Bounds on ground-state correlations in the attractive Hubbard model on the honeycomb lattice at n = 1

Spin-½ electrons move on an infinite two-dimensional lattice with sites A and B in each cell. Each cell's bonds, with the far end's cell offset in brackets, are A–B, B–A(1,0), B–A(0,1). Each site has three bonds.

  H = −Σ_bonds t T_ij + Σ_sites (U/2) q_i²,

with T_ij = Σ_σ (c†_iσ c_jσ + h.c.) and q_i = n_i − 1. Here t = 1 and U = −2. There is n = 1 electron per site, and e is the ground-state energy per site. What can be proved about ⟨q(A00)²⟩ and ⟨T(A00,B00)⟩ and about other local means, in any ground state averaged over the translations and point symmetries of H? Sites are named by position, so B10 is site B of cell (1,0).

Bounds and proved ranges are rounded outwards (lower ends down, upper ends up). Percentages and ratios come from the printed numbers.

Averaging also over spin rotations and the particle–hole symmetry changes none of the means bounded here. The state's expectation values (moments) have the given density, and obey four more kinds of constraint. Minimizing and maximizing a mean over all symmetric moments that do so is a semidefinite program, whose dual certifies the range.

Positivity: ⟨O†O⟩ ≥ 0 for every O on one bond, and for all linear combinations of the following. Operators are taken from windows: those of radius 0 to 3, counted in bonds, around the sites A00 B00 hold 2, 6, 14 and 24 sites. The largest supplies c_i; b_i. That of radius 2 supplies S_i; {n_i, n_i²}; c_i c_i; c†_i c_j; c_i c_j; q_i c_j; S_i c_j; c†_i c_j c_j; S_i S_j; S_i b_j. Here a pair i, j is a bond; b_iσ = (2n_i,−σ − 1)c_iσ; S is the spin. Adjoints and all spin components are included. Positivity is also imposed for all O on the sites A00 B00 A01 A10. These involve 657 moments and give e ≥ −2.1640.

Energy: a ground state lies below every trial state. Uncorrelated sites, filled at random so as to minimize just the on-site terms, have energy −1. A Hartree–Fock state with no appreciable local spins and about equal densities on all sites gives e ≤ −2.0744. Separate strips holding 11/12 of the bonds, in matrix-product states of bond dimension 120, give e ≤ −1.9953. So the moments' energy is held below −2.0744.

Stationarity: ⟨[H, O]⟩ = 0 for every number-conserving O. A search among O of low degree gave twelve independent equations with no new moments, raising the bound to −2.1618. An example follows. We write P_ij = c†_i↑ c†_i↓ c_j↓ c_j↑ + h.c., X_ij = Σ_σ (c†_iσ c_jσ + h.c.)(n_i,−σ − ½), Y_ij = Σ_σ (c†_iσ c_jσ + h.c.)(n_i,−σ − n_j,−σ)², S_ij = ½ c†_i σ c_j + h.c. (σ being the Pauli matrices) and R_kij = c†_k↑ c†_k↓ (c_i↓ c_j↑ + c_j↓ c_i↑) + h.c.
O = Σ_σ (n_i,−σ − ½) c†_iσ c_jσ − h.c., with i = B00, j = A00, gives after merging equivalent terms
  −1 + 2⟨q(A00)²⟩ − ⟨q(A00) q(B00)⟩ + 4⟨S(A00)·S(B00)⟩ + 2⟨P(A00,B00)⟩ − ⟨Y(A00,B00)⟩ + 2⟨X(A00,A01)⟩ − ⟨q(B00) T(A00,A01)⟩ + 4⟨S(B00)·S(A00,A01)⟩ + 2⟨R(B00,A00,A01)⟩ = 0.
Without stationarity, the moments found at the lowest and highest ⟨q(A00)²⟩ make it −0.81 and 0.88.

Stability: the state is a ground state of H − μN for some chemical potential μ, so ⟨O†[H − μN, O]⟩ ≥ 0. This is imposed for linear combinations of one-site operators from the window of radius 2. Particle–hole symmetry allows μ = 0, so they may add or remove particles. For Hermitian O it is the sum rule ⟨[O, [H, O]]⟩ ≥ 0:
  O = q(A00) gives 3⟨T(A00,B00)⟩ ≥ 0.

The table has the proved ranges as constraints are added, and then as some are weakened again.
constraints | ⟨q(A00)²⟩ | ⟨T(A00,B00)⟩ | seconds
single bonds and energy | 0.120 to 0.965 | 0.739 to 2.000 | <0.1
positivity and energy | 0.476 to 0.768 | 0.871 to 1.067 | 7
+ stationarity | 0.535 to 0.688 | 0.924 to 1.043 | 7
+ stability | 0.542 to 0.688 | 0.924 to 1.043 | 7
no energy ceiling | 0.542 to 0.765 | 0.721 to 1.043 | 7
no energy ceiling and no stability | 0.000 to 1.000 | −1.043 to 1.043 | 6
For ⟨q(A00)²⟩, stationarity narrows the range by 48%, and stability then narrows it by 4.6%. With no ceiling it is 1.5 times as wide, and there stability cuts 78% of the range. For ⟨T(A00,B00)⟩, stationarity narrows the range by 39%. With no ceiling it is 2.7 times as wide, and there stability cuts 85% of the range.

With all constraints, the proved ranges are these, beside uncertified values.
mean | bonds apart | proved range | best trial state
⟨q(A00)²⟩ | 0 | 0.542 to 0.688 | 0.500
⟨T(A00,B00)⟩ | 1 | 0.924 to 1.043 | 1.050
⟨S(A00)·S(B00)⟩ | 1 | −0.108 to −0.048 | −0.103
⟨S(A00)·S(A01)⟩ | 2 | −0.058 to 0.047 | 0.000
⟨q(A00) q(B00)⟩ | 1 | −0.387 to 0.016 | −0.138
⟨q(A00) q(A01)⟩ | 2 | −0.177 to 0.291 | 0.000
⟨P(A00,B00)⟩ | 1 | 0.030 to 0.334 | 0.138

The sign of the spin correlation is antiferromagnetic for ⟨S(A00)·S(B00)⟩, and left open for ⟨S(A00)·S(A01)⟩. The best trial state, which need not be stationary or stable, lies outside the range for ⟨q(A00)²⟩ and ⟨T(A00,B00)⟩. The energy itself is known to 8.1% of the 1.0744 gained over the uncorrelated sites: −2.1618 ≤ e ≤ −2.0744.